Raising a lower bound with dressed operators: one C=O bond of propynal with its C3–O bond stretched to 1.70 Å

Propynal (C₃H₂O, SMILES C#CC=O, with its heavy atoms numbered from the left), with its C3–O bond stretched from 1.20 to 1.70 Å. We keep 4 electrons in 4 localized RHF/cc-pVDZ orbitals, and freeze the other 24. Filled in the mean field: 1 = σ(C3–O), 2 = π(C3–O). Empty: 3 = π*(C3–O), 4 = σ*(C3–O).

Let a_p and b_p remove an up and a down electron from orbital p, and E_pq = a_p†a_q + b_p†b_q. Then H = Σ h_pq E_pq + ½ Σ (pq|rs) (E_pq E_rs − δ_qr E_ps) is defined by these rounded integrals, with h_pq = h_qp and (pq|rs) = (qp|rs) = (rs|pq). Any others are set to zero. That can drop small repulsion integrals, apart from their mean field, which we add to h. With that and the rounding, this H is only a model of the active space. Energies are in millihartree.
h11 = −2226, h22 = −1985, h33 = −1451, h44 = −1806, h14 = 240, h23 = 169
(11|11) = 630, (11|22) = 486, (11|33) = 473, (11|44) = 593, (22|22) = 633, (22|33) = 368, (22|44) = 566, (33|33) = 533, (33|44) = 442, (44|44) = 655
(12|12) = 30, (13|13) = 33, (14|14) = 179, (23|23) = 89, (24|24) = 27, (34|34) = 27
(11|14) = 16, (11|23) = −10, (22|14) = −135, (22|23) = −134, (33|14) = 85, (33|23) = 55, (44|14) = −85, (44|23) = −72
(12|13) = 14, (12|24) = −15, (12|34) = 23, (13|24) = 15, (13|34) = 24, (14|23) = 102, (24|34) = −3

E₀ is the lowest energy of this finite-basis H for 4 electrons with total spin 0. ⟨H⟩ is linear in the moments γ_pq = ⟨E_pq⟩ and Γ(pq|rs) = ⟨E_pq E_rs⟩ − δ_qr γ_ps, the spin-free one- and two-electron reduced density matrices (RDMs). As H is real, we can take the state to be real, with γ_pq = γ_qp and Γ(pq|rs) = Γ(rs|pq) = Γ(qp|sr). Minimizing ⟨H⟩ over all values of the moments that meet a chosen set of necessary conditions is a semidefinite program, and gives a lower bound (the variational 2-RDM method, or bootstrap).

Our operators are the excitations E_pq, the triplet excitations M_pq = √6 b_p†a_q, the singlet pairs S_pq = b_q a_p + b_p a_q, the triplet pairs T_pq = √6 a_q a_p, the hole pairs S† and T†, and c_p = √2 a_p and c†. The square roots only clear fractions. Averaging a state over all directions of its spin leaves γ and Γ unchanged, so we always do so, for trial states too. Then γ and Γ determine the averages of our operators' products, through ⟨a_p†a_q⟩ = γ_pq/2, ⟨a_p†b_r†b_s a_q⟩ = [2Γ(pq|rs) + Γ(ps|rq)]/6 and ⟨a_p†a_r†a_s a_q⟩ = [Γ(pq|rs) − Γ(ps|rq)]/6, and the same with a and b exchanged.

The N-representability conditions that we impose are:
- Sum rules, two for the number of electrons and one for the total spin: Σ γ_pp = 4, Σ_r Γ(pq|rr) = 3γ_pq and Σ_r Γ(pr|rq) = 0.
- The square O†O has ⟨O†O⟩ ≥ 0 for every real combination O of the operators in a chosen basis, so that their moment matrix ⟨A†B⟩ is positive semidefinite. It has a block for each type of operator, and the constant 1 counts as type E. Complete blocks give the P (S, T), Q (S†, T†) and G (E, M) conditions.

For a cubic operator O, the three-body terms cancel in the anticommutator {O†, O} = O†O + OO†, which we take as its square. So ⟨{O†, O}⟩ ≥ 0 is one more condition on the same moments (Erdahl). Cubic operators in the basis get blocks of their own, with entries ⟨{A†, B}⟩. The blocks Ec and Ma hold the products E_pq c_r (spin 1/2) and M_pq a_r (spin 3/2), and if complete they give the T2 condition. Sc and Ta hold S_pq c_r (spin 1/2) and T_pq a_r (spin 3/2), and give T1. Not all are independent, as S_pq c_r + S_qr c_p + S_rp c_q = 0.

This H is small enough to diagonalize, so we do that first. To make a trial state, we take the main kets of the exact lowest state, and optimize and round their amplitudes. This trial state, which we don't normalize, gives an upper bound. In its kets, pq creates the singlet pair a_p†b_q† + a_q†b_p†, and pp creates a_p†b_p†.
ψ = 200|11 22⟩ + 46|11 23⟩ − 34|11 33⟩ − 30|14 23⟩ − 25|22 44⟩ − 17|14 22⟩ − 11|13 24⟩ − 8|11 44⟩ + 8|14 33⟩ + 8|33 44⟩ − 5|22 33⟩ − 4|23 44⟩
Its energy is U ≈ −5363.357, and its correlation energy, counted from its first ket, is 88. The orbitals hold 1.90, 1.80, 0.20 and 0.10 electrons. By the gap we mean U minus the lower bound, and by a gain or loss a rise or fall of the lower bound. We also use E₀ to judge our progress and decide when to stop.

We start with every linear and quadratic operator in the basis. The bound is then −5369.15.

The solver's cost grows with the size of the moment matrix, so here we add dressed operators: fixed combinations of up to 6 terms, each of which takes only one row. To find candidates, we take the matrix that each cubic block would have if it were complete, as 1 − θ times its value at the minimizer plus θ times its value in ψ. We search it for small submatrices with a negative eigenvalue, and round the lowest eigenvectors of the most promising. There are three ways to use each: imposing only its own square, adding it to the basis as one operator, so that it can mix with the others in its block, and adding each of its terms separately. Each way includes the one before. At each step we try each candidate as one operator, and keep the one that gains most. Afterwards we compare the three ways for the winner and a random sample of the others. Choices are made before rounding, and ties or very near ties are broken arbitrarily. Gains, losses and computed bounds follow from the rounded gaps, so a very small gain or loss shows as zero. Moments, matrix entries, weights and other diagnostics are each rounded from unrounded values, so they can disagree in the last digits, or show as zero when small. Numbers are computed in floating point unless they are called proved. Proved bounds are rounded outwards, and the windows between them come from the printed numbers, as do percentages. By the minimizer we mean the optimal moments, taken near their analytic centre if they aren't unique.

The dual solution is a certificate: it writes ⟨H⟩ as the bound plus nonnegative terms, such as weighted squares. A term's slack is its value in ψ, so the slacks add up to the gap and show where the bound, or ψ, falls short. In a tight certificate, an operator's square can therefore have a large weight only if the operator nearly annihilates ψ. A certificate's split into squares isn't unique, so squares that we quote in different places can come from different splits. If a square averages to −v at the minimizer, forcing it up to zero should raise the bound by about kv²/2, where k is its stiffness. A new operator often gains more than that, since it allows other squares too. One extra solve gives the stiffness of every square: 1/k = gᵀ(∇²Φ)⁻¹g, where g is the gradient of that average with respect to the independent moments, and Φ = −μ Σ log det is the interior-point solver's barrier, summed over the blocks and scalar inequalities, at the central path's point with μ = gap/200.

Step 1. The gap is 5.79. We try 14 candidates, and show 6.
Slack in each block or other part of the certificate, leaving out any that rounds to zero: E 4.8, M 0.5, S 0.1, S† 0.2, T 0.1, T† 0.1.
Terms with most slack, taking at most one from each block: the square of E14 + 0.48 E23 − 0.43 E22 + 0.79 + … with weight 279 has 2.7.
The minimizer has Γ(14|32) = 0.081 (0.051 in ψ; coefficient 204 in ⟨H⟩, counting every term with this moment) and Γ(11|22) = 3.439 (3.471 in ψ). For A = S23c1, B = S22c4 and C = S22c1,
⟨{A†, A}⟩ = 4 − 2γ11 − 2γ22 − 2γ33 + Γ(11|22) + Γ(11|33) + 2Γ(22|33) + 2Γ(23|32) = 0.544
⟨{A†, B}⟩ = 2Γ(14|32) = 0.162, ⟨{B†, B}⟩ = 8 − 8γ22 − 4γ44 + 4Γ(22|22) + 4Γ(22|44) = 0.38
⟨{A†, C}⟩ = −4γ23 + 2Γ(11|23) + 4Γ(22|23) = 1.611, ⟨{B†, C}⟩ = −4γ14 + 4Γ(14|22) = −0.39, ⟨{C†, C}⟩ = 8 − 4γ11 − 8γ22 + 4Γ(11|22) + 4Γ(22|22) = 6.46
So O = A − 0.7B − 0.3C has ⟨{O†, O}⟩ = −0.046, against 0.010 in ψ.
θ | O | ⟨{O†, O}⟩ | in ψ | k | kv²/2 | gain from its square | as one operator | as separate terms
0.7 | E24c1 + 0.2 E21c1 + 0.1 E34c4 − 0.08 E24c4 + 0.04 E42c1 + 0.03 E31c1 | −0.018 | 0.0023 | 2500 | 0.41 | 0.42 | 0.42 | 0.50
0.7 | E24c1 + 0.2 E21c1 − 0.06 E24c4 + 0.04 E42c1 | −0.015 | 0.0030 | 2700 | 0.30 | 0.35 | 0.35 | 0.36
0 | M33a4 − 0.8 M21a3 − 0.6 M22a4 − 0.4 M23a4 − 0.4 M32a4 | −0.10 | 0.011 | 160 | 0.80 | 0.70 | 0.70 | 1.20
0.7 | M33a4 − 0.4 M21a3 − 0.23 M23a4 − 0.2 M32a4 | −0.043 | 0.0015 | 1300 | 1.2 | 1.06 | 1.06 | 1.12
0 | S23c1 − 0.7 S22c4 − 0.3 S22c1 | −0.046 | 0.010 | 1000 | 1.1 | 0.69 | 0.69 | 0.77
0 | S23c4 − 0.7 S33c1 + 0.3 S33c4 | −0.043 | 0.010 | 1000 | 0.92 | 0.70 | 0.70 | 0.78
We keep M33a4 − 0.4 M21a3 − 0.23 M23a4 − 0.2 M32a4. To see why M33a4 and M23a4 go together, note that (M33a4)†|11 23⟩ = (M23a4)†|11 22⟩. These kets have amplitudes 46 and 200 in ψ, so they cancel in the adjoint of M33a4 − 0.23 M23a4. Its square averages to 0.064 in ψ, against 0.34 for M33a4 alone.

Step 2. The gap is 4.73. We try 14 candidates, and show 5.
The minimizer has Γ(11|11) = 1.810 (1.830 in ψ) and γ44 = 0.112 (0.101 in ψ). For A = S11c4 and B = S22c4,
⟨{A†, A}⟩ = 8 − 8γ11 − 4γ44 + 4Γ(11|11) + 4Γ(11|44) = −0.003
⟨{A†, B}⟩ = 4Γ(12|12) = 0.070, ⟨{B†, B}⟩ = 8 − 8γ22 − 4γ44 + 4Γ(22|22) + 4Γ(22|44) = 0.34
So O = A − 0.2B has ⟨{O†, O}⟩ = −0.017, against 0.0042 in ψ.
θ | O | ⟨{O†, O}⟩ | in ψ | k | kv²/2 | gain from its square | as one operator | as separate terms
0 | E24c1 + 0.2 E21c1 − 0.2 E21c4 + 0.1 E31c1 + 0.05 E42c1 − 0.03 E24c4 | −0.017 | 0.0087 | 1600 | 0.23 | 0.18 | 0.18 | 0.42
0.7 | M31a4 − 0.8 M22a3 − 0.7 M43a4 + 0.3 M41a3 − 0.06 M41a2 − 0.04 M13a4 | −0.053 | 0.0014 | 200 | 0.28 | 0.29 | 0.29 | 0.56
0 | S33c2 + 0.7 S14c2 + 0.5 S13c4 − 0.4 S11c3 − 0.3 S44c2 + 0.1 S11c2 | −0.062 | 0.0075 | 180 | 0.35 | 0.47 | 0.47 | 1.06
0 | S11c4 − 0.2 S22c4 | −0.017 | 0.0042 | 1600 | 0.23 | 0.36 | 0.36 | 0.36
0 | S44c1 + 0.9 S24c3 − 0.6 S34c2 − 0.5 S33c1 | −0.054 | 0.0025 | 540 | 0.79 | 0.76 | 0.76 | 0.91
We keep S44c1 + 0.9 S24c3 − 0.6 S34c2 − 0.5 S33c1. Since S44c1 takes an electron from the nearly empty σ*(C3–O), and its adjoint puts an electron into the nearly full σ(C3–O), both nearly annihilate ψ, and its square averages to only 0.014 there.

Step 3. The gap is 3.97. We try 16 candidates, and show 4.
Slack by part: E 2.84, M 0.28, S 0.29, S† 0.28, T 0.07, T† 0.08, Ma 0.07, Sc 0.06.
The minimizer has γ11 = 1.889 (1.900 in ψ) and Γ(11|33) = 0.334 (0.324 in ψ). For A = M12a3 and B = M11a4,
⟨{A†, A}⟩ = 3γ11 − 2Γ(11|22) − 2Γ(11|33) − Γ(12|21) − Γ(13|31) + Γ(22|33) − Γ(23|32) = −0.002
⟨{A†, B}⟩ = Γ(12|43) − Γ(13|42) = −0.013, ⟨{B†, B}⟩ = 3γ11 − 3Γ(11|11) − Γ(11|44) − 2Γ(14|41) = 0.028
So O = A + 0.4B has ⟨{O†, O}⟩ = −0.0079, against 0.0016 in ψ.
θ | O | ⟨{O†, O}⟩ | in ψ | k | kv²/2 | gain from its square | as one operator | as separate terms
0 | M12a3 + 0.4 M11a4 | −0.0079 | 0.0016 | 2700 | 0.08 | 0.09 | 0.14 | 0.19
0 | M21a2 + M22a4 − M41a4 + 0.6 M21a3 + 0.3 M31a2 + 0.2 M23a4 | −0.093 | 0.041 | 39 | 0.17 | 0.13 | 0.15 | 0.33
0.7 | S14c3 − 0.9 S24c1 − 0.7 S44c2 + 0.5 S14c2 − 0.17 S44c3 + 0.1 S11c2 | −0.069 | 0.0015 | 140 | 0.33 | 0.27 | 0.27 | 0.32
0.7 | S24c1 + 0.6 S34c1 + 0.4 S44c2 + 0.1 S44c3 − 0.05 S11c2 | −0.036 | 0.0013 | 430 | 0.28 | 0.18 | 0.18 | 0.20
We keep S14c3 − 0.9 S24c1 − 0.7 S44c2 + 0.5 S14c2 − 0.17 S44c3 + 0.1 S11c2. Note that (S44c2)†|11 23⟩ = −(S44c3)†|11 22⟩. These kets have amplitudes 46 and 200 in ψ, so they cancel in the adjoint of S44c2 + 0.23 S44c3. Its square averages to 0.43 in ψ, against 0.63 for S44c2 alone.

Step 4. The gap is 3.70. We try 14 candidates, and show 6.
Terms with most slack: the square of E14 − 0.44 E22 + 0.42 E23 + 0.84 + … with weight 289 has 2.5.
The minimizer has Γ(22|22) = 1.636 (1.660 in ψ) and γ33 = 0.208 (0.197 in ψ). For A = S22c3 and B = S14c2,
⟨{A†, A}⟩ = 8 − 8γ22 − 4γ33 + 4Γ(22|22) + 4Γ(22|33) = −0.004
⟨{A†, B}⟩ = −2Γ(12|43) − 2Γ(13|42) = 0.050, ⟨{B†, B}⟩ = 4 − 2γ11 − 2γ22 − 2γ44 + Γ(11|22) + 2Γ(11|44) + 2Γ(14|41) + Γ(22|44) = 0.28
So O = A − 0.2B has ⟨{O†, O}⟩ = −0.013, against 0.0038 in ψ.
θ | O | ⟨{O†, O}⟩ | in ψ | k | kv²/2 | gain from its square | as one operator | as separate terms
0 | M42a3 + 0.6 M21a2 + 0.6 M22a4 + 0.5 M21a3 + 0.17 M23a4 + 0.14 M31a2 | −0.042 | 0.0020 | 220 | 0.19 | 0.17 | 0.18 | 0.33
0.7 | M42a3 − 0.7 M33a4 + 0.3 M32a4 + 0.2 M21a3 + 0.17 M23a4 | −0.027 | 0.0012 | 340 | 0.12 | 0.10 | 0.12 | 0.21
0 | M21a4 − 0.2 M43a4 | −0.0090 | 0.0040 | 1900 | 0.08 | 0.07 | 0.07 | 0.07
0 | S22c3 − 0.3 S14c2 + 0.1 S44c2 | −0.017 | 0.0063 | 690 | 0.10 | 0.10 | 0.10 | 0.17
0.7 | S44c1 − 0.7 S23c1 + 0.4 S22c4 − 0.3 S33c1 + 0.2 S24c3 + 0.17 S22c1 | −0.044 | 0.0022 | 170 | 0.16 | 0.14 | 0.20 | 0.36
0 | S22c3 − 0.2 S14c2 | −0.013 | 0.0038 | 1100 | 0.09 | 0.08 | 0.10 | 0.17
We keep S44c1 − 0.7 S23c1 + 0.4 S22c4 − 0.3 S33c1 + 0.2 S24c3 + 0.17 S22c1. Note that S23c1|11 23⟩ = S22c1|11 22⟩. These kets have amplitudes 46 and 200 in ψ, so they cancel in S23c1 − 0.23 S22c1. Its square averages to 0.15 in ψ, against 0.54 for S23c1 alone.

Step 5. The gap is 3.50. We try 14 candidates, and show 5.
The minimizer has Γ(11|22) = 3.446 (3.471 in ψ) and Γ(11|11) = 1.815 (1.830 in ψ). For A = S13c2, B = S11c4 and C = S22c1,
⟨{A†, A}⟩ = 4 − 2γ11 − 2γ22 − 2γ33 + Γ(11|22) + 2Γ(11|33) + 2Γ(13|31) + Γ(22|33) = 0.089
⟨{A†, B}⟩ = 2Γ(13|42) = −0.0111, ⟨{B†, B}⟩ = 8 − 8γ11 − 4γ44 + 4Γ(11|11) + 4Γ(11|44) = 0.009
⟨{A†, C}⟩ = 2γ23 − 2Γ(11|23) − 2Γ(12|31) − 2Γ(22|23) = −0.758, ⟨{B†, C}⟩ = −4Γ(12|42) = 0.014, ⟨{C†, C}⟩ = 8 − 4γ11 − 8γ22 + 4Γ(11|22) + 4Γ(22|22) = 6.45
So O = A + 0.6B + 0.12C has ⟨{O†, O}⟩ = −0.0081, against 0.0016 in ψ.
θ | O | ⟨{O†, O}⟩ | in ψ | k | kv²/2 | gain from its square | as one operator | as separate terms
0.7 | M33a4 + M42a3 + 0.9 M12a3 − 0.6 M11a4 − 0.2 M23a4 − 0.1 M31a3 | −0.036 | 0.0007 | 77 | 0.05 | 0.03 | 0.03 | 0.39
0.7 | M11a4 − 0.7 M33a4 − 0.4 M42a3 + 0.14 M23a4 | −0.011 | 0.0003 | 340 | 0.02 | 0.02 | 0.02 | 0.07
0 | S13c2 − 0.9 S44c1 − 0.3 S34c2 + 0.1 S22c1 | −0.015 | 0.0046 | 270 | 0.03 | 0.02 | 0.07 | 0.12
0 | S11c4 − 0.8 S44c1 − 0.5 S23c1 + 0.2 S23c4 + 0.1 S22c1 | −0.025 | 0.0028 | 190 | 0.06 | 0.04 | 0.09 | 0.15
0 | S13c2 + 0.6 S11c4 + 0.12 S22c1 | −0.0081 | 0.0016 | 970 | 0.03 | 0.02 | 0.02 | 0.09
We keep S11c4 − 0.8 S44c1 − 0.5 S23c1 + 0.2 S23c4 + 0.1 S22c1. Since S11c4 takes an electron from the nearly empty σ*(C3–O), and its adjoint puts an electron into the nearly full σ(C3–O), both nearly annihilate ψ, and its square averages to only 0.014 there.

Step 6. The gap is 3.41. We try 11 candidates, and show 6.
The minimizer has Γ(22|44) = 0.143 (0.131 in ψ) and Γ(33|44) = 0.072 (0.067 in ψ). For A = M42a3 and B = M41a4,
⟨{A†, A}⟩ = 3γ44 + Γ(22|33) − 2Γ(22|44) − Γ(23|32) − Γ(24|42) − 2Γ(33|44) − Γ(34|43) = 0.0057
⟨{A†, B}⟩ = Γ(12|43) − Γ(13|42) = −0.0166, ⟨{B†, B}⟩ = 3γ44 − Γ(11|44) − 2Γ(14|41) − 3Γ(44|44) = 0.028
So O = A + 0.5B has ⟨{O†, O}⟩ = −0.0039, against 0.00079 in ψ.
θ | O | ⟨{O†, O}⟩ | in ψ | k | kv²/2 | gain from its square | as one operator | as separate terms
0 | E31c4 − 0.14 E34c1 − 0.13 E34c4 + 0.05 E31c1 + 0.03 E13c4 + 0.03 E43c1 | −0.00083 | 0.0064 | 1400 | <0.01 | 0.00 | 0.00 | 0.00
0 | M11a4 − 0.7 M33a4 + 0.16 M23a4 | −0.011 | 0.0004 | 670 | 0.04 | 0.04 | 0.04 | 0.09
0.7 | M11a4 − 0.7 M33a4 − 0.3 M42a3 + 0.14 M23a4 | −0.012 | 0.0006 | 520 | 0.04 | 0.03 | 0.03 | 0.11
0 | M42a3 + 0.5 M41a4 | −0.0039 | 0.00079 | 3600 | 0.03 | 0.02 | 0.03 | 0.09
0 | M11a4 + 0.4 M22a4 + 0.1 M23a4 | −0.0036 | 0.00045 | 5700 | 0.04 | 0.03 | 0.03 | 0.09
0.7 | S13c2 − 0.16 S12c3 + 0.1 S22c1 | −0.0063 | 0.00035 | 2300 | 0.05 | 0.04 | 0.07 | 0.17
We keep S13c2 − 0.16 S12c3 + 0.1 S22c1. Note that S13c2|11 23⟩ = −0.5 S22c1|11 22⟩. These kets have amplitudes 46 and 200 in ψ, so they cancel in S13c2 + 0.12 S22c1. Its square averages to 0.0024 in ψ, against 0.091 for S13c2 alone.

Step 7. The gap is 3.34. We try 8 candidates, and show 6.
The minimizer has γ11 = 1.891 (1.900 in ψ) and Γ(14|32) = 0.072 (0.051 in ψ; coefficient 204 in ⟨H⟩). For A = M11a3, B = M12a4, C = M41a3 and D = M13a4,
⟨{A†, A}⟩ = 3γ11 − 3Γ(11|11) − Γ(11|33) − 2Γ(13|31) = 0.2777
⟨{A†, B}⟩ = Γ(12|34) − Γ(14|32) = −0.1477, ⟨{B†, B}⟩ = 3γ11 − 2Γ(11|22) − 2Γ(11|44) − Γ(12|21) − Γ(14|41) + Γ(22|44) − Γ(24|42) = 0.447
⟨{A†, C}⟩ = 3γ14 − 3Γ(11|14) − Γ(13|34) − 2Γ(14|33) = 0.261, ⟨{B†, C}⟩ = 0, ⟨{C†, C}⟩ = 3γ44 + Γ(11|33) − 2Γ(11|44) − Γ(13|31) − Γ(14|41) − 2Γ(33|44) − Γ(34|43) = 0.45
⟨{A†, D}⟩ = 3Γ(11|14) + Γ(13|34) − Γ(14|33) = −0.561, ⟨{B†, D}⟩ = −2Γ(11|23) − Γ(12|31) + Γ(23|44) − Γ(24|43) = −0.892, ⟨{C†, D}⟩ = 3Γ(14|14) = −0.712, ⟨{D†, D}⟩ = 3γ11 − 2Γ(11|33) − 2Γ(11|44) − Γ(13|31) − Γ(14|41) + Γ(33|44) − Γ(34|43) = 5.09
So O = A + 0.7B − 0.3C + 0.2D has ⟨{O†, O}⟩ = −0.011, against 0.0031 in ψ.
θ | O | ⟨{O†, O}⟩ | in ψ | k | kv²/2 | gain from its square | as one operator | as separate terms
0 | M11a3 + 0.9 M12a4 − 0.6 M22a3 − 0.3 M41a3 + 0.23 M13a4 | −0.021 | 0.0070 | 490 | 0.11 | 0.10 | 0.10 | 0.16
0 | M11a3 + 0.7 M12a4 − 0.3 M41a3 + 0.2 M13a4 | −0.011 | 0.0031 | 1500 | 0.09 | 0.10 | 0.10 | 0.12
0.7 | M11a3 + 0.8 M12a4 − 0.7 M22a3 − 0.5 M31a4 − 0.4 M41a3 + 0.23 M13a4 | −0.024 | 0.0007 | 250 | 0.07 | 0.08 | 0.08 | 0.19
0 | S11c3 + S12c4 − 0.9 S14c2 + 0.4 S44c2 − 0.3 S11c2 | −0.029 | 0.0083 | 230 | 0.10 | 0.09 | 0.13 | 0.19
0.7 | S12c4 + 0.8 S11c3 − 0.7 S14c2 − 0.4 S33c2 + 0.4 S44c2 − 0.24 S11c2 | −0.028 | 0.0015 | 170 | 0.07 | 0.08 | 0.08 | 0.21
0.7 | S12c4 + 0.46 S11c3 + 0.17 S44c2 − 0.12 S11c2 | −0.0083 | 0.00082 | 3200 | 0.11 | 0.11 | 0.11 | 0.17
We keep S11c3 + S12c4 − 0.9 S14c2 + 0.4 S44c2 − 0.3 S11c2. Note that S11c3|11 23⟩ = S11c2|11 22⟩. These kets have amplitudes 46 and 200 in ψ, so they cancel in S11c3 − 0.23 S11c2. Its square averages to 0.43 in ψ, against 0.63 for S11c3 alone.

Step 8. The gap is 3.21. We try 12 candidates, and show 5.
The minimizer has γ33 = 0.204 (0.197 in ψ). For A = S33c2, B = S24c1 and C = S34c1,
⟨{A†, A}⟩ = 8 − 4γ22 − 8γ33 + 4Γ(22|33) + 4Γ(33|33) = 0.008
⟨{A†, B}⟩ = −2Γ(13|43) = −0.016, ⟨{B†, B}⟩ = 4 − 2γ11 − 2γ22 − 2γ44 + Γ(11|22) + Γ(11|44) + 2Γ(22|44) + 2Γ(24|42) = 0.017
⟨{A†, C}⟩ = 2Γ(12|43) = −0.044, ⟨{B†, C}⟩ = −2γ23 + Γ(11|23) + 2Γ(23|44) + 2Γ(24|43) = 0.029, ⟨{C†, C}⟩ = 4 − 2γ11 − 2γ33 − 2γ44 + Γ(11|33) + Γ(11|44) + 2Γ(33|44) + 2Γ(34|43) = 0.16
So O = A + 0.4B + 0.2C has ⟨{O†, O}⟩ = −0.0086, against 0.0020 in ψ.
θ | O | ⟨{O†, O}⟩ | in ψ | k | kv²/2 | gain from its square | as one operator | as separate terms
0 | M31a4 + 0.6 M22a3 + 0.5 M43a4 − 0.1 M42a4 + 0.03 M13a4 | −0.012 | 0.0004 | 610 | 0.04 | 0.05 | 0.05 | 0.06
0 | M21a4 + 0.6 M22a3 | −0.0035 | 0.00055 | 7100 | 0.04 | 0.03 | 0.03 | 0.04
0 | S33c2 − 0.5 S14c2 + 0.5 S24c1 + 0.2 S11c3 − 0.08 S11c2 − 0.04 S44c3 | −0.013 | 0.0023 | 290 | 0.02 | 0.03 | 0.03 | 0.13
0 | S33c2 + 0.4 S24c1 + 0.2 S34c1 | −0.0086 | 0.0020 | 1300 | 0.05 | 0.04 | 0.05 | 0.06
0.7 | S33c2 + 0.6 S24c1 + 0.3 S34c1 − 0.03 S11c2 | −0.011 | <0.0001 | 940 | 0.06 | 0.06 | 0.09 | 0.10
We keep S33c2 + 0.6 S24c1 + 0.3 S34c1 − 0.03 S11c2.

Step 9. The gap is 3.12. We try 10 candidates, and show 4.
The minimizer has Γ(12|34) = −0.079 (−0.065 in ψ; coefficient 46 in ⟨H⟩) and γ44 = 0.110 (0.101 in ψ). For A = S34c2, B = S33c1, C = S12c3 and D = S33c4,
⟨{A†, A}⟩ = 4 − 2γ22 − 2γ33 − 2γ44 + Γ(22|33) + Γ(22|44) + 2Γ(33|44) + 2Γ(34|43) = 0.2334
⟨{A†, B}⟩ = 2Γ(12|34) = −0.1586, ⟨{B†, B}⟩ = 8 − 4γ11 − 8γ33 + 4Γ(11|33) + 4Γ(33|33) = 0.354
⟨{A†, C}⟩ = γ14 − Γ(12|24) − Γ(13|34) − Γ(14|22) − Γ(14|33) = −0.001, ⟨{B†, C}⟩ = 2γ23 − 2Γ(11|23) − 2Γ(12|31) − 2Γ(23|33) = 0.217, ⟨{C†, C}⟩ = 4 − 2γ11 − 2γ22 − 2γ33 + 2Γ(11|22) + Γ(11|33) + 2Γ(12|21) + Γ(22|33) = 0.234
⟨{A†, D}⟩ = 2γ23 − 2Γ(23|33) + 2Γ(24|43) = 0.810, ⟨{B†, D}⟩ = −4γ14 + 4Γ(14|33) = 0.409, ⟨{C†, D}⟩ = −2Γ(13|24) − 2Γ(14|23) = 0.702, ⟨{D†, D}⟩ = 8 − 8γ33 − 4γ44 + 4Γ(33|33) + 4Γ(33|44) = 6.48
So O = A + 0.8B − 0.3C − 0.14D has ⟨{O†, O}⟩ = −0.0087, against 0.0016 in ψ.
θ | O | ⟨{O†, O}⟩ | in ψ | k | kv²/2 | gain from its square | as one operator | as separate terms
0 | M32a4 + 0.7 M31a3 − 0.6 M41a4 − 0.2 M21a3 − 0.2 M31a2 − 0.2 M33a4 | −0.011 | 0.0012 | 660 | 0.04 | 0.04 | 0.04 | 0.09
0.7 | M31a3 + M32a4 − 0.25 M31a2 − 0.2 M21a3 − 0.2 M33a4 | −0.011 | 0.0009 | 860 | 0.05 | 0.05 | 0.07 | 0.08
0.7 | S12c3 + 0.8 S22c4 + 0.3 S34c2 + 0.15 S22c1 | −0.0089 | 0.00071 | 1200 | 0.05 | 0.06 | 0.10 | 0.14
0 | S34c2 + 0.8 S33c1 − 0.3 S12c3 − 0.14 S33c4 | −0.0087 | 0.0016 | 1100 | 0.04 | 0.04 | 0.09 | 0.16
We keep S12c3 + 0.8 S22c4 + 0.3 S34c2 + 0.15 S22c1.

Step 10. The gap is 3.02. We try 12 candidates, and show 6.
The minimizer has γ22 = 1.792 (1.802 in ψ) and Γ(22|44) = 0.146 (0.131 in ψ). For A = M21a4 and B = M22a3,
⟨{A†, A}⟩ = 3γ22 − 2Γ(11|22) + Γ(11|44) − Γ(12|21) − Γ(14|41) − 2Γ(22|44) − Γ(24|42) = 0.0112
⟨{A†, B}⟩ = Γ(12|43) − Γ(13|42) = −0.0193, ⟨{B†, B}⟩ = 3γ22 − 3Γ(22|22) − Γ(22|33) − 2Γ(23|32) = 0.0298
So O = A + 0.6B has ⟨{O†, O}⟩ = −0.0012, against 0.00055 in ψ.
θ | O | ⟨{O†, O}⟩ | in ψ | k | kv²/2 | gain from its square | as one operator | as separate terms
0 | M21a4 + 0.6 M22a3 | −0.0012 | 0.00055 | 10000 | 0.01 | 0.00 | 0.00 | 0.00
0 | M21a4 − 0.6 M31a4 + 0.3 M22a3 − 0.25 M41a3 − 0.2 M11a2 + 0.05 M41a2 | −0.0052 | 0.00063 | 2100 | 0.03 | 0.00 | 0.00 | 0.02
0 | M21a4 − 0.7 M31a4 + 0.4 M22a3 − 0.1 M41a3 | −0.0042 | 0.00083 | 2900 | 0.03 | 0.00 | 0.00 | 0.02
0 | S22c3 + 0.6 S33c2 + 0.5 S14c3 − 0.4 S44c2 − 0.1 S44c3 + 0.03 S11c2 | −0.0089 | 0.00090 | 640 | 0.03 | 0.00 | 0.01 | 0.09
0 | S22c3 + 0.6 S33c2 + 0.2 S12c4 − 0.1 S44c2 | −0.0054 | 0.00041 | 1600 | 0.02 | 0.00 | 0.02 | 0.03
0 | S11c4 − 0.7 S24c3 − 0.4 S22c4 + 0.3 S44c1 + 0.04 S33c4 | −0.0047 | 0.00080 | 1600 | 0.02 | 0.01 | 0.02 | 0.09
We keep S11c4 − 0.7 S24c3 − 0.4 S22c4 + 0.3 S44c1 + 0.04 S33c4.

Step 11. The gap is 3.00. We try 11 candidates, and show 6.
The minimizer has Γ(22|44) = 0.147 (0.131 in ψ). For A = M42a3 and B = M41a4,
⟨{A†, A}⟩ = 3γ44 + Γ(22|33) − 2Γ(22|44) − Γ(23|32) − Γ(24|42) − 2Γ(33|44) − Γ(34|43) = 0.0098
⟨{A†, B}⟩ = Γ(12|43) − Γ(13|42) = −0.01815, ⟨{B†, B}⟩ = 3γ44 − Γ(11|44) − 2Γ(14|41) − 3Γ(44|44) = 0.0313
So O = A + 0.6B has ⟨{O†, O}⟩ = −0.00071, against 0.00055 in ψ.
θ | O | ⟨{O†, O}⟩ | in ψ | k | kv²/2 | gain from its square | as one operator | as separate terms
0 | M42a4 − 0.7 M32a3 + 0.7 M41a3 − 0.5 M22a3 + 0.39 M12a4 − 0.24 M41a2 | −0.0061 | 0.0017 | 480 | 0.01 | 0.01 | 0.01 | 0.03
0.7 | M42a4 + 0.75 M41a3 − 0.7 M32a3 + 0.4 M12a4 − 0.4 M22a3 − 0.23 M41a2 | −0.0072 | 0.00002 | 650 | 0.02 | 0.02 | 0.02 | 0.03
0.7 | M42a4 + 0.58 M41a3 + 0.32 M12a4 − 0.3 M22a3 − 0.2 M41a2 | −0.0035 | 0.00029 | 2700 | 0.02 | 0.02 | 0.02 | 0.02
0 | M42a3 + 0.6 M41a4 | −0.00071 | 0.00055 | 17000 | <0.01 | 0.01 | 0.01 | 0.01
0 | S34c1 + 0.8 S44c2 − 0.5 S14c2 − 0.5 S14c3 + 0.2 S44c3 − 0.1 S11c2 | −0.0056 | 0.0013 | 980 | 0.02 | 0.02 | 0.02 | 0.07
0.7 | S34c1 + 0.67 S44c2 − 0.6 S14c3 − 0.34 S11c3 + 0.22 S44c3 − 0.13 S12c4 | −0.0056 | 0.00026 | 1100 | 0.02 | 0.02 | 0.03 | 0.07
We keep S34c1 + 0.67 S44c2 − 0.6 S14c3 − 0.34 S11c3 + 0.22 S44c3 − 0.13 S12c4.

Step 12. The gap is 2.974. We try 7 candidates, and show 5.
The minimizer has γ44 = 0.111 (0.101 in ψ) and Γ(11|11) = 1.814 (1.830 in ψ). For A = S24c3, B = S11c4, C = S12c3 and D = S33c4,
⟨{A†, A}⟩ = 4 − 2γ22 − 2γ33 − 2γ44 + Γ(22|33) + 2Γ(22|44) + 2Γ(24|42) + Γ(33|44) = 0.0923
⟨{A†, B}⟩ = −2Γ(12|13) = −0.0243, ⟨{B†, B}⟩ = 8 − 8γ11 − 4γ44 + 4Γ(11|11) + 4Γ(11|44) = 0.0146
⟨{A†, C}⟩ = −2γ14 + 2Γ(12|24) + 2Γ(14|22) + Γ(14|33) = 0.0674, ⟨{B†, C}⟩ = 2Γ(12|43) = −0.0469, ⟨{C†, C}⟩ = 4 − 2γ11 − 2γ22 − 2γ33 + 2Γ(11|22) + Γ(11|33) + 2Γ(12|21) + Γ(22|33) = 0.236
⟨{A†, D}⟩ = 2γ23 − 2Γ(23|33) − 2Γ(23|44) − 2Γ(24|43) = 0.7621, ⟨{B†, D}⟩ = 4Γ(13|13) = −0.193, ⟨{C†, D}⟩ = −2Γ(13|24) − 2Γ(14|23) = 0.688, ⟨{D†, D}⟩ = 8 − 8γ33 − 4γ44 + 4Γ(33|33) + 4Γ(33|44) = 6.43
So O = A + 0.6B + 0.2C − 0.12D has ⟨{O†, O}⟩ = −0.0020, against 0.00080 in ψ.
θ | O | ⟨{O†, O}⟩ | in ψ | k | kv²/2 | gain from its square | as one operator | as separate terms
0 | M41a4 − 0.8 M21a2 − 0.19 M31a2 + 0.02 M23a4 | −0.0023 | 0.00091 | 1600 | 0.004 | 0.006 | 0.006 | 0.006
0.7 | M41a4 − 0.7 M21a2 − 0.15 M31a2 − 0.07 M21a3 | −0.0017 | 0.00009 | 2100 | 0.003 | 0.005 | 0.008 | 0.019
0 | M12a3 + 0.6 M11a4 | −0.00043 | 0.00055 | 17000 | 0.002 | 0.003 | 0.003 | 0.011
0 | S24c3 + 0.6 S11c4 + 0.2 S12c3 − 0.12 S33c4 | −0.0020 | 0.00080 | 2200 | 0.004 | 0.006 | 0.015 | 0.054
0.7 | S24c3 + 0.3 S11c4 − 0.105 S33c4 − 0.1 S34c2 + 0.08 S12c3 | −0.0016 | 0.00010 | 4500 | 0.006 | 0.007 | 0.027 | 0.054
We keep S24c3 + 0.3 S11c4 − 0.105 S33c4 − 0.1 S34c2 + 0.08 S12c3.

Step 13. The gap is 2.947. We try 9 candidates, and show 4.
Slack by part: E 2.26, M 0.01, S 0.26, S† 0.35, Sc 0.07.
θ | O | ⟨{O†, O}⟩ | in ψ | k | kv²/2 | gain from its square | as one operator | as separate terms
0 | M42a4 − 0.6 M21a4 + 0.6 M41a3 + 0.25 M12a4 + 0.2 M43a4 − 0.18 M41a2 | −0.0012 | 0.00066 | 4900 | 0.004 | 0.013 | 0.013 | 0.026
0.7 | M32a3 − 0.93 M11a3 − 0.6 M12a4 − 0.16 M13a4 + 0.06 M41a2 | −0.0010 | 0.00009 | 6200 | 0.003 | 0.010 | 0.010 | 0.018
0 | S14c3 − S34c1 − 0.9 S44c2 + 0.5 S24c1 + 0.4 S11c3 − 0.28 S44c3 | −0.0027 | 0.0028 | 1600 | 0.006 | 0.023 | 0.030 | 0.044
0.7 | S12c4 + 0.84 S22c3 + 0.37 S11c3 − 0.3 S34c1 − 0.096 S11c2 − 0.034 S44c3 | −0.00087 | 0.000028 | 8000 | 0.003 | 0.008 | 0.012 | 0.052
We keep S14c3 − S34c1 − 0.9 S44c2 + 0.5 S24c1 + 0.4 S11c3 − 0.28 S44c3.

Step 14. The gap is 2.917. We try 10 candidates, and show 4.
The minimizer has Γ(22|44) = 0.146 (0.131 in ψ) and Γ(12|21) = −1.681 (−1.695 in ψ; coefficient 30 in ⟨H⟩). For A = M21a4 and B = M22a3,
⟨{A†, A}⟩ = 3γ22 − 2Γ(11|22) + Γ(11|44) − Γ(12|21) − Γ(14|41) − 2Γ(22|44) − Γ(24|42) = 0.01063
⟨{A†, B}⟩ = Γ(12|43) − Γ(13|42) = −0.01836, ⟨{B†, B}⟩ = 3γ22 − 3Γ(22|22) − Γ(22|33) − 2Γ(23|32) = 0.0308
So O = A + 0.6B has ⟨{O†, O}⟩ = −0.00031, against 0.00055 in ψ.
θ | O | ⟨{O†, O}⟩ | in ψ | k | kv²/2 | gain from its square | as one operator | as separate terms
0 | M21a4 + 0.6 M22a3 | −0.00031 | 0.00055 | 18000 | 0.001 | 0.002 | 0.002 | 0.002
0 | M42a3 − 0.8 M12a3 + 0.3 M22a4 + 0.26 M32a4 + 0.06 M23a4 | −0.00068 | 0.00022 | 8300 | 0.002 | 0.004 | 0.004 | 0.005
0.7 | S11c4 + 0.6 S44c1 − 0.47 S23c1 − 0.23 S33c1 + 0.1 S22c1 − 0.08 S34c2 | −0.00078 | 0.000015 | 9700 | 0.003 | 0.006 | 0.016 | 0.023
0.7 | S44c1 + 0.6 S11c4 − 0.31 S23c1 − 0.24 S33c1 + 0.07 S22c1 | −0.00058 | 0.000034 | 7900 | 0.001 | 0.003 | 0.012 | 0.023
We keep S11c4 + 0.6 S44c1 − 0.47 S23c1 − 0.23 S33c1 + 0.1 S22c1 − 0.08 S34c2.

With 14 dressed operators, the bound is −5366.258 and the gap is 2.901. We stop here, because our limited search finds no candidate that gains much, though a wider one might. The operators' squares alone would leave a gap of 3.23, and their separate terms (26 operators) would leave 2.879.
For comparison, a greedy search with up to 14 plain operators, which also adds many operators at once and prunes them, picks these, with the gap after each: M21a3, M23a4 and M33a4 → 4.86; M12a3 → 4.36; M11a4 → 3.84; M21a2 → 3.32; M32a4 → 3.20. It takes two more steps, to a gap of 2.981 with 12 operators added in all, but we undo them because they gain less per operator than this search's threshold for a last step, about 1.5% of the gap. For the dressed operators the threshold was 0.5%, so the comparison isn't on equal terms.

Completing every cubic block would leave a gap of 1.096.

The sum-of-squares certificate for the conditions that we chose, rounded to rational numbers and verified in exact arithmetic, proves E₀ ≥ −5366.259. These are some of its main squares:
weight | operator | slack
283 | E14 + 0.43 E23 − 0.4 E22 + 0.76 + … | 2.25
93 | S12† − 0.36 S24† + 0.24 S13† + 0.12 S34† | 0.29
92 | S11† − 0.17 S14† + 0.16 S44† + 0.09 S22† + … | 0.19
42 | S22† − 0.21 S23† + 0.13 S33† − 0.12 S14† + … | 0.07
40 | S33 + 0.45 S44 + 0.21 S23 + 0.16 S14 + … | 0.05
5.1 | M23 + 0.84 M14 − 0.31 M44 − 0.27 M33 + … | 0.01

With the trial state, we have proved −5366.259 ≤ E₀ ≤ −5363.357, a window of 2.902, or 3.3% of ψ's correlation energy. Our earlier diagonalization gave E₀ ≈ −5363.389, so the lower bound is off by 2.870 and the upper by 0.032.